Onsager's bound for 80 line charges in a round harmonic trap

80 classical line charges (or point vortices) move in a plane: 40 of kind A (charge q = 1) and 40 of kind B (charge q = 6). A pair at distance r has the energy −qq′ ln r, and the trap gives each particle qρ²/2, where ρ is its distance from the centre. Enclose the lowest energy E₀.

Bounds are rounded outwards (lower ones down, upper ones up). Gaps come from the printed bounds.

Onsager's idea is to smear each charge over a disc of radius a. By Newton's theorem that can only lower the repulsions, and it adds the self-energy q²(1/8 − ½ ln a). The result is a charged fluid, whose energy is convex in its density, so it can't lie below the fluid's equilibrium.

The fluid. A layer that encloses the charge y balances at ρ² = y, and adds (y/2)(1 − ln y) per unit charge, whose integral is y²(3/8 − ¼ ln y). Here y runs from 0 to 280, so ρ runs from 0 to 16.7332 and the energy is −81041.88.

Smearing also raises a particle's trap energy by (1/4)qa². The two costs are least at a² = q, when the disc has the fluid's density, and then total q²(3/8 − ½ ln a). The table uses the unrounded a.
kind | a | cost each | cost in all
A | 1 | 0.375 | 15.00
B | 2.4495 | −2.62584 | −105.03
Subtracting (−90.03) gives E₀ ≥ −80951.85.

The best of 300 numerical descents gives −80951.85 ≤ E₀ ≤ −80949.16. Its particles lie at these ρ:
kind | fluid | crystal | 2a | median distance to the nearest particle of any kind
A | 0.00–16.73 | 40 at 2.43–16.12 | 2.00 | 2.05
B | 0.00–16.73 | 40 at 1.63–14.76 | 4.90 | 3.14

Overlapping discs account for 12.4% of the gap (uncertified, from unrounded values): 12 AA pairs within 2.00, the closest at 1.62 (0.5%); 83 AB pairs within 3.45, the closest at 3.01 (4.3%) and 69 BB pairs within 4.90, the closest at 4.32 (7.6%). The rest is the smeared crystal's energy above the fluid's. Relative to Σq² = 1480, the gap is 0.18%. Other shapes, each at its best size, do no better:
smearing | lower bound | gap
hollow rings | −81023.4 | 5.0%
Gaussian clouds | −80980.5 | 2.1%
discs of one radius, 2.299 | −80980.9 | 2.1%